Moment hierarchy for the mixed-spin (2, 1) Heisenberg model on the two-sublattice simple cubic lattice

Spins 2 (A sites) and 1 (B sites) sit on the infinite simple cubic lattice. Its 3D cell has two sites (A, B), and B(0,1,0) is B shifted by (0,1,0) cells. Each cell's six bonds are equivalent, with J = 1: A–B, A–B(0,1,0), A–B(0,0,−1), A–B(−1,1,0), A–B(−1,0,−1), A–B(−1,1,−1).
H = Σ J Sᵢ·Sⱼ counts each bond once, with ħ = 1. Bound the ground-state energy per site, e.

Bounds and proved ranges are rounded outwards (lower ends down, upper ends up). Gaps and percentages come from the printed numbers.

Let c be the mean of ⟨S·S⟩ over the bonds. Then e = 3c. Squares give a first bound. Their four-spin terms cancel by S×S = iS, and an unbonded pair is given its extreme S·S.
Let S be B's spin, and L the sum over A, A(0,−1,0), A(0,0,1), A(1,−1,0), A(1,0,1), A(1,−1,1). For U = −13S − L + iS×L and V = 13 + S·L,
  0 ≤ U†·U + V² = 507 + 75S·L + 3L².
On average S·L = 6c and L² ≤ 156, so 450c ≥ −975.
Multiplying by 0.006667 gives e ≥ −6.50033 + R, with the remainder R = −0.00015 c. Since c ≤ 2, R ≥ −0.0003. So e ≥ −6.5007.

Any state bounds e from above. These repeat a unit along the given cell vectors, perhaps with commuting or disjoint gates on top, so that interval arithmetic can evaluate them on the infinite lattice.
optimized unit | repeated by | e ≤
two unentangled spins | (1,0,0) (0,1,0) (0,0,1) | −6 + 10⁻⁶
two spins with 6 commuting gates exp(−iθSᶻSᶻ), one a bond, in local axes | (1,0,0) (0,1,0) (0,0,1) | −6.3424
two 8-site clusters | (2,0,2) (1,−1,−1) (0,2,0) | −6.1818
two 8-site clusters joined by eight 2-site gates | (2,0,2) (1,−1,−1) (0,2,0) | −6.2448

The matrix ⟨P†Q⟩ over any list of operators is positive semidefinite in every state. A ground state averaged over symmetries keeps its energy, so entries can be equated under translations and 48 point operations, and many vanish or coincide by spin symmetries and time reversal. Optimizing over the remaining entries, or moments, is a semidefinite program, whose dual certificate is verified in interval arithmetic. Lists are centred on A and B, with 1 included, and reach is the sum of an operator's sites' distances from the centre, in bonds. For example, with A, B, B(0,1,0) as sites 0 to 2, the matrix's real part, summed over components, includes
P \ Q | S₀ | S₁ | S₂ | iS₀×S₁ | iS₀×S₂
S₀ | 6 | c | c | −c | −c
S₁ | c | 2 | ⟨S₁·S₂⟩ | c | 0
S₂ | c | ⟨S₁·S₂⟩ | 2 | 0 | c
iS₀×S₁ | −c | c | 0 | 12 − c − ⟨(S₀·S₁)²⟩ | 6⟨S₁·S₂⟩ − Re⟨(S₀·S₁)(S₀·S₂)⟩
iS₀×S₂ | −c | 0 | c | 6⟨S₁·S₂⟩ − Re⟨(S₀·S₁)(S₀·S₂)⟩ | 12 − c − ⟨(S₀·S₂)²⟩

rung | operators added (how many at each centre) | moments | e ≥ | relative gap to −6.3424 | seconds
1 | Sᵢ to reach 1 (7+7) | 5 | −10.3924 | 64% | <0.1
2 | Sᵢ to reach 3 (63+63) | 35 | −10.3924 | 64% | <0.1
3 | Sᵢ·Sⱼ on bonds to reach 5 (114+114) | 121 | −10.3924 | 64% | 0.2
4 | Sᵢ×Sⱼ on bonds to reach 5 (114+114) | 282 | −6.5467 | 3.2% | 1
5 | rank-2 SᵢSⱼ on bonds to reach 5 (114+114) | 282 | −6.5463 | 3.2% | 2
6 | products of spins two steps apart to reach 2 (99+99) | 682 | −6.4109 | 1.1% | 2
7 | three-spin products to reach 2 (60+60) | 750 | −6.4029 | 0.95% | 4
8 | Sᵢ to reach 4 (129+129); Sᵢ·Sⱼ on bonds to reach 7 (264+264); rank-2 SᵢSⱼ on bonds to reach 7 (264+264); three-spin products to reach 4 (228+228) | 2342 | −6.3968 | 0.86% | 29
Rank 2 is the symmetric traceless part of the tensor product, and pairs two steps apart get all three products. Three-spin products live on connected triples, as Sᵢ(Sⱼ·Sₖ) and Sᵢ·(Sⱼ×Sₖ). The levels of a six-arm star require 6c ≥ −13, but rungs 1, 2, 3, 4 and 5 have −20.785, −20.785, −20.785, −13.093 and −13.093. Rung 6 has −12.822.

Starting from rung 7's −6.4029, each group of operators is either dropped or extended by one shell, and the extensions' gains were used to choose rung 8:
operators | e ≥ if dropped | next reach (how many) | moments | e ≥ if extended
Sᵢ | −6.4684 | 4 (129+129) | 954 | −6.4005
Sᵢ·Sⱼ on bonds | −6.4170 | 7 (264+264) | 970 | −6.4028
Sᵢ×Sⱼ on bonds | −6.5834 | 7 (264+264) | 1178 | −6.3993
rank-2 SᵢSⱼ on bonds | −6.4029 | 7 (264+264) | 1398 | −6.4029
products of spins two steps apart | −6.4162 | 4 (513+513) | 1731 | −6.3996
three-spin products | −6.4109 | 3 (180+180) | 1128 | −6.3982
Dropping Sᵢ×Sⱼ on bonds costs most, 0.1805 or 298% of that rung's gap. Of the extensions that were run, that of three-spin products gains most, 0.0047 or 7.8% of that rung's gap. Adding products of spins two steps apart gained 0.1354 at first, but only 0.0133 of that is lost by dropping them now.

Rung 8 raises the −6.5007 worked out above to −6.3968, with a separate certificate that isn't printed. So −6.3968 ≤ e ≤ −6.3424, which is 0.3424 to 0.3968 below the unentangled state's −6. Quantum Monte Carlo on 1024 sites at temperature 1/20 gives an uncertified −6.3851 ± 0.0009, 22% of the way from the lower bound to the upper. Minimizing and maximizing a mean under rung 7 and e ≤ −6.3424 bounds it too.
symmetry-averaged mean | rung 8, uncertified | proved range
S·S on A–A(1,0,0) (2 steps) | 3.883 | 3.733 to 3.970
S·S on A–A(1,1,1) (2 steps) | 3.848 | 3.618 to 3.965
S·S on A–B(1,0,0) (3 steps) | −1.879 | −2.021 to −1.697
S·S on A–B(0,−1,0) (3 steps) | −1.868 | −1.993 to −1.698
S·S on A–A(1,1,0) (4 steps) | 3.838 | 3.465 to 3.962